Beyond T2 with three-electron density matrices: HPOH⁺ with P–H2 at 2.4 Å, (6e, 6o)

The model geometry is planar Cs, with these bond lengths in Å: P–O 1.57; O–H1 0.98; P–H2 1.44. Angles: H1–O–P 118°, H2–P–O 95°. Dihedral: H1–O–P–H2 180°. From there P–H2 is set to 2.4 Å, the pieces moving rigidly. H is the Coulomb Hamiltonian of 6 electrons in the 6 natural orbitals of a ¹A′ CASSCF/def2-SVP solution, with 9 inner orbitals (8 a′, 1 a″) kept full. This finite model is defined by its integrals in double precision, and its lower bounds say nothing about the continuum.

Orbitals (Cs labels; main atomic weights):
1 (a′): σ(O–H1); O 2p 64%, H1 1s 25%
2 (a″): π(P–O); O 2p 84%, P 3p 15%
3 (a′): σ(P–H2); P 3p 54%, H2 1s 43%
4 (a′): σ*(P–H2); H2 1s 56%, P 3p 41%
5 (a″): π*(P–O); P 3p 55%, O 2p 13%, non-valence 32%
6 (a′): σ*(O–H1); H1 1s 60%, O 2p 18%, non-valence 14%

The determinant Φ with occupations |222000⟩ lies at −416.1470 hartree. E is H's lowest singlet eigenvalue, in millihartree (mEh) from there, and −E will be called the correlation energy. How much of the gap that the two-electron conditions leave do the four three-electron conditions close, and which of them matter?

Energy bounds are rounded outwards (lower ones down, upper ones up). The gaps and percentages that follow come from the printed numbers.

⟨H⟩ is linear in the one- and two-electron density matrices (the moments), so its minimum under conditions that every state obeys is a lower bound, here certified in interval arithmetic. The minimizing moments are called the optimum. With annihilators a, occupations n = a†a and their total N, ⟨B†B⟩ ≥ 0 for any linear combination B of monomials aa (D), a†a† (Q) or a†a (G). For aaa (T1) or a†aa (T2), the three-electron terms cancel in ⟨B†B + BB†⟩ ≥ 0. The moments are spin-invariant, and obey the sum rules ⟨X(N − 6)⟩ = ⟨XS_z⟩ = 0 for X = 1 or a†a.

Full CI (95 ¹A′ functions) gives a state Ψ with the leading weights |222000⟩ 0.836, |220200⟩ 0.137, |202020⟩ 0.011, |022002⟩ 0.0057, |112011⟩ 0.0056, |200220⟩ 0.0017. Ψ proves E ≤ −117.5272 and is numerically exact, so a lower bound's gap to that is its own slack. With two-electron moments alone:
conditions | E ≥ | gap | gap over −E | seconds
DQG | −120.77 | 3.2428 | 2.8% | 0.2
DQG+T1 | −118.347 | 0.8198 | 0.70% | 0.3
DQG+T1+T2 | −117.6893 | 0.1621 | 0.14% | 1.3

T1 and T2 each ask only that a sum of two squares be positive. With three-electron moments as further unknowns, each square can be held positive alone: ⟨B†B⟩ ≥ 0 for B of type aaa (D3) and a†a†a† (Q3), which add up to T1, and a†aa (E3) and a†a†a (F3), which add up to T2. The sum rules, now also with X = a†a†aa, tie the 20 electron triples to the 15 pairs. The unknowns grow from 204 to 1,579, and the new conditions are matrices of these sizes, by spatial symmetry.
operators | a′ | a″
D3, Q3, spin 1/2 | 36 | 34
D3, Q3, spin 3/2 | 8 | 12
E3, F3, spin 1/2 | 112 | 104
E3, F3, spin 3/2 | 44 | 46

Each line below adds some of them to DQG+T1+T2. An eigenvalue is the least value of a condition's mean square over B with coefficients of norm 1, and the last column has those below −10⁻⁵ of the conditions left out, at the optimum found. That optimum is uncertified. Its three-electron moments do not enter ⟨H⟩ and need not be unique, so one violated inequality can sometimes be mended at no cost, even where the whole condition cannot.
added | E ≥ | gap over −E | share of the DQG+T1+T2 gap closed | seconds | eigenvalues
D3 and Q3 | −117.6885 | 0.14% | 0.5% | 9.6 | E3 −0.0056, F3 −0.0059
E3 | −117.5351 | 0.0067% | 95% | 14 | Q3 −0.00016, F3 −0.00026
F3 | −117.5344 | 0.0061% | 96% | 9.9 | D3 −0.00009, E3 −0.00012
E3 and F3 | −117.5280 | 0.00068% | 99.5% | 12 | –
all four | −117.5279 | 0.00060% | 99.6% | 13 | –

With D3 and Q3, the optimum violates F3, for example on orbitals 1 [σ(O–H1)], 3 [σ(P–H2)], 4 [σ*(P–H2)] and 5 [π*(P–O)]. Take B₁ = a†₄↑a†₅↑a₃↑, B₂ = a†₃↓a†₅↑a₄↓ and B₃ = a†₁↑a†₁↓a₅↓.
rounded mean of | Ψ | optimum
B₁†B₁ = n₃↑(1−n₄↑)(1−n₅↑) = n₃↑ − n₃↑n₄↑ − n₃↑n₅↑ + n₃↑n₄↑n₅↑ | 0.8446 | 0.8445
B₂†B₂ = (1−n₃↓)n₄↓(1−n₅↑) | 0.1387 | 0.1387
B₃†B₃ = (1−n₁↑)(1−n₁↓)n₅↓ | 0.0003 | 0.0002
B₁†B₂ = (1−n₅↑)a†₃↑a†₃↓a₄↓a₄↑ | −0.3421 | −0.3421
B₁†B₃ = a†₃↑a₅↑a₄↑a†₁↑a†₁↓a₅↓ = a†₁↑a†₁↓a†₃↑a₅↓a₅↑a₄↑ | −0.0001 | 0.0035
B₂†B₃ = a†₄↓a₅↑a₃↓a†₁↑a†₁↓a₅↓ = a†₁↑a†₁↓a†₄↓a₅↓a₅↑a₃↓ | 0.0001 | 0.0015
For B = 2B₁ + 5B₂ − 5B₃, the last column gives ⟨B†B⟩ = 4×0.8445 + 25×0.1387 + 25×0.0002 − 20×0.3421 − 20×0.0035 − 50×0.0015 = −0.1365, against 0.0084 in Ψ. T2 lets this pass, because the optimum's ⟨BB†⟩ is about 25, which makes up for it. Imposing this 3×3 block alone gains next to nothing.

With E3, the optimum violates F3, for example on orbitals 1 [σ(O–H1)], 2 [π(P–O)], 3 [σ(P–H2)], 4 [σ*(P–H2)], 5 [π*(P–O)] and 6 [σ*(O–H1)]. Take B₁ = a†₄↑a†₄↓a₁↓, B₂ = a†₃↑a†₃↓a₁↓, B₃ = a†₁↑a†₂↑a₅↑ and B₄ = a†₂↑a†₂↓a₆↓.
rounded mean of | Ψ | optimum
B₁†B₁ = n₁↓(1−n₄↑)(1−n₄↓) = n₁↓ − n₁↓n₄↑ − n₁↓n₄↓ + n₁↓n₄↑n₄↓ | 0.849481 | 0.849480
B₂†B₂ = n₁↓(1−n₃↑)(1−n₃↓) | 0.139438 | 0.139434
B₃†B₃ = (1−n₁↑)(1−n₂↑)n₅↑ | 0.001321 | 0.001322
B₄†B₄ = (1−n₂↑)(1−n₂↓)n₆↓ | 0.000312 | 0.000312
B₁†B₂ = n₁↓a†₃↑a†₃↓a₄↓a₄↑ | −0.344032 | −0.344022
B₁†B₃ = a†₁↓a₄↓a₄↑a†₁↑a†₂↑a₅↑ = −a†₁↑a†₁↓a†₂↑a₅↑a₄↓a₄↑ | −0.000273 | −0.000224
B₁†B₄ = a†₁↓a₄↓a₄↑a†₂↑a†₂↓a₆↓ = a†₁↓a†₂↑a†₂↓a₆↓a₄↓a₄↑ | 0.000086 | 0.000030
B₂†B₃ = a†₁↓a₃↓a₃↑a†₁↑a†₂↑a₅↑ = −a†₁↑a†₁↓a†₂↑a₅↑a₃↓a₃↑ | 0.000119 | −0.000029
B₂†B₄ = a†₁↓a₃↓a₃↑a†₂↑a†₂↓a₆↓ = a†₁↓a†₂↑a†₂↓a₆↓a₃↓a₃↑ | −0.000041 | 0.000151
B₃†B₄ = (1−n₂↑)a†₂↓a†₅↑a₆↓a₁↑ | 0.000300 | 0.000301
For B = 9B₁ + 22B₂ + 5B₃ − 15B₄, the last column gives ⟨B†B⟩ = 81×0.849480 + 484×0.139434 + 25×0.001322 + 225×0.000312 − 396×0.344022 − 90×0.000224 − 270×0.000030 − 220×0.000029 − 660×0.000151 − 150×0.000301 = −0.014976, against 0.122956 in Ψ. T2 lets this pass, because the optimum's ⟨BB†⟩ is about 246, which makes up for it. Imposing this 4×4 block alone gains next to nothing.

The optima can be compared with Ψ. In this selection, n with no arrow counts both spins, and S is an orbital's spin.
rounded mean of | Ψ | all four | DQG+T1+T2 | DQG
n₁ | 1.979 | 1.979 | 1.979 | 1.977
n₂ | 1.967 | 1.967 | 1.967 | 1.963
n₃ | 1.717 | 1.717 | 1.717 | 1.716
n₄ | 0.283 | 0.283 | 0.283 | 0.284
n₅ | 0.033 | 0.033 | 0.033 | 0.036
n₆ | 0.021 | 0.021 | 0.021 | 0.023
a†₄↑a†₄↓a₃↓a₃↑ | −0.348 | −0.348 | −0.348 | −0.348
a†₅↑a†₅↓a₂↓a₂↑ | −0.111 | −0.111 | −0.111 | −0.116
a†₆↑a†₆↓a₁↓a₁↑ | −0.082 | −0.082 | −0.082 | −0.088
S₂·S₅ | −0.005 | −0.005 | −0.005 | −0.005
S₁·S₆ | −0.004 | −0.004 | −0.004 | −0.004

So −117.5279 ≤ E ≤ −117.5272. The three-electron conditions divide the gap by about 0.1621/0.0007 = 232, for 10 times the run time.